Exactly solvable pieces for the SU(3) Heisenberg model on a bond-depleted checkerboard lattice, J = (1, 1, 1)

SU(3) spins, each with three colours, sit on an infinite checkerboard lattice with 1/6 of its bonds removed. Its 2D cell has eight sites (A1 to A8), and A7(−1,−1) is A7 shifted by (−1,−1) cells. Each cell's 20 bonds form three symmetry classes:
class 1, J₁ = 1: A1–A2, A1–A3, A2–A6, A3–A6, A4–A7(−1,−1), A4–A8, A5–A7, A5–A8(1,1) (making squares)
class 2, J₂ = 1: A1–A4, A2–A7(0,−1), A3–A8(0,1), A5–A6 (making dimers)
class 3, J₃ = 1: A1–A8, A1–A8(0,1), A2–A4, A2–A4(1,0), A3–A5, A3–A5(−1,0), A6–A7, A6–A7(0,−1) (making chains)
H = Σ J Pᵢⱼ counts each bond once, and Pᵢⱼ swaps two sites' colours. Bound the ground-state energy per site, e.

Decimal bounds are rounded outwards (lower ones down, upper ones up). Gaps and percentages come from the printed numbers.

Let pₖ be the mean of ⟨P⟩ over class k. The classes have 1, 1/2 and 1 bonds per site, so e = p₁ + (1/2)p₂ + p₃. An operator inequality on a small piece, averaged over its symmetry copies, constrains p₁, p₂ and p₃ in any state. Minimizing e under such constraints gives a lower bound. A piece's sites are numbered as listed. The sum C of all swaps within a set equals Σ (column − row) over the boxes of its Young diagram, which has at most three rows, and subsets' diagrams combine by the Littlewood–Richardson rule. Diagrams are given by row lengths, in the order of the C terms.

Single bonds allow −1 ≤ p₁, p₂, p₃ ≤ 1, so e ≥ −5/2, with the optimum p = (−1, −1, −1).

Stars.
(a) On the five-arm star {A1, A2, A3, A4, A8, A8(0,1)}, P₁₂+P₁₃+P₁₄+P₁₅+P₁₆ = C(1…6) − C(2…6) has minimum −2, at [3,2,1] [3,2] (C = 0, 2) and [4,1,1] [4,1] (C = 3, 5), and next −1, for example at [2³] [2,2,1] (C = −3, −2). Its bonds 1–2, 1–3 (class 1), 1–4 (class 2) and 1–5, 1–6 (class 3) give 2p₁ + p₂ + 2p₃ ≥ −2, which the last optimum's −5 violates.
By (a), e = (1/2)(2p₁ + p₂ + 2p₃) ≥ −1, now at p = (0, −1, −1/2).

Simplices gain nothing, as p = (0, −1, −1/2) still satisfies the one inequality kept for these pieces: p₁ + p₂ + p₃ ≥ −3, from equal weights on the triangle {A1, A4, A8}.

Complete multipartite pieces.
(b) On the square {A1, A4, A2, A8} (opposite corners first), P₁₃+P₁₄+P₂₃+P₂₄ = C(1…4) − C(3,4) − C(1,2) has minimum −2, at [2,1,1] [2] [1,1] (C = −2, 1, −1) and [2,2] [2] [2] (C = 0, 1, 1), up to swapping like groups of sites, and next 0, for example at [2,1,1] [1,1] [1,1] (C = −2, −1, −1). Its bonds 1–3, 2–4 (class 1) and 1–4, 2–3 (class 3) give 2p₁ + 2p₃ ≥ −2, which the last optimum's −1 satisfies.
They gain nothing, as p = (0, −1, −1/2) still satisfies both inequalities kept for these pieces. The other is 4p₁ ≥ −2, from equal weights on the square {A1, A6, A2, A3} (opposite corners first).

Pieces with weighted inner bonds.
(c) On the 5-site piece {A1, A3, A4, A2, A8}, 2(P₃₄+P₃₅) + P₁₂+P₁₃+P₁₄+P₁₅ = C(1…5) − C(2…5) + 2C(3…5) − 2C(4,5) has minimum −4, at [2,2,1] [2,1,1] [1³] [1,1] (C = −2, −2, −3, −1), [2,2,1] [2,2] [2,1] [2] (C = −2, 0, 0, 1) and [3,1,1] [3,1] [2,1] [2] (C = 0, 2, 0, 1), and next −2. Its bonds 1–2, 1–4, 3–5 (class 1), 1–3 (class 2) and 1–5, 3–4 (class 3), counted with their weights, give 4p₁ + p₂ + 3p₃ ≥ −4, which the last optimum's −5/2 satisfies.
They gain nothing, as p = (0, −1, −1/2) still satisfies all 38 inequalities kept for these pieces. The others aren't listed here.

Trial states give upper bounds.
A group of n sites, antisymmetrized in n colours, has P = −1 inside. Between groups of n and m sites with s colours in common, ⟨P⟩ = s/(nm).
Colour {A1, A4} with 1,2, {A2, A7(0,−1)} with 1,3, {A3, A8(0,1)} with 1,3 and {A5, A6} with 1,2, and repeat in every cell. Then p₁ = 1/4, p₂ = −1 and p₃ = 1/4, so e ≤ 0.
Colour {A1, A2, A4} with 1,2,3, {A3, A8(0,1)} with 1,2 and {A5, A6, A7} with 1,2,3, and repeat in every cell. Then p₁ = (2 × (−1) + 6 × 1/3)/8 = 0, p₂ = (3 × (−1) + 1/3)/4 = −2/3 and p₃ = (2 × (−1) + 6 × 1/3)/8 = 0, so e ≤ −1/3 < −0.3333.
Random colours have e = 5/6, and the second state gains 7/6 on that.

Each row keeps the pieces above it, except in the last column. Gaps run from the exact fractions above to the −1/3 of the second state, relative to that gain.
pieces added | inequalities kept for these pieces (the strongest for each left side) | e ≥ | gap | e ≥ from these and single bonds
single bonds | 6 | −2.5000 | 186% | −2.5000
stars | 13 | −1.0000 | 57% | −1.0000
simplices | 1 | −1.0000 | 57% | −2.5000
complete multipartite pieces | 2 | −1.0000 | 57% | −1.5000
pieces with weighted inner bonds | 38 | −1.0000 | 57% | −1.3572
The last column also rests on:
  3p₁ + p₂ + 4p₃ ≥ −4, from weights 2 (3–4, 3–5) and 1 (1–2, 1–3, 1–4, 1–5) on the 5-site piece {A1, A8(0,1), A4, A2, A8}
  for complete multipartite pieces, e = (1/2)p₂ + (1/2)(2p₁ + 2p₃) ≥ −1/2 − 1 = −3/2
  for pieces with weighted inner bonds, e = (3/14)p₂ + (1/7)(4p₁ + p₂ + 3p₃) + (1/7)(3p₁ + p₂ + 4p₃) ≥ −3/14 − 4/7 − 4/7 = −19/14
Of the inequalities kept in all rows together, 48 aren't printed above, as no bound in the table needs them.

So −1.0000 ≤ e ≤ −0.3333.

Varying J₃ alone also uses:
  2p₁ + p₂ ≥ −2, from equal weights on the three-arm star {A1, A2, A3, A4}
The bound is then a broken line:
J₃ | optimal p | e ≥
0 to 1 | (−1/2, −1, 0) | −1
1 to 2 | (0, 0, −1) | −J₃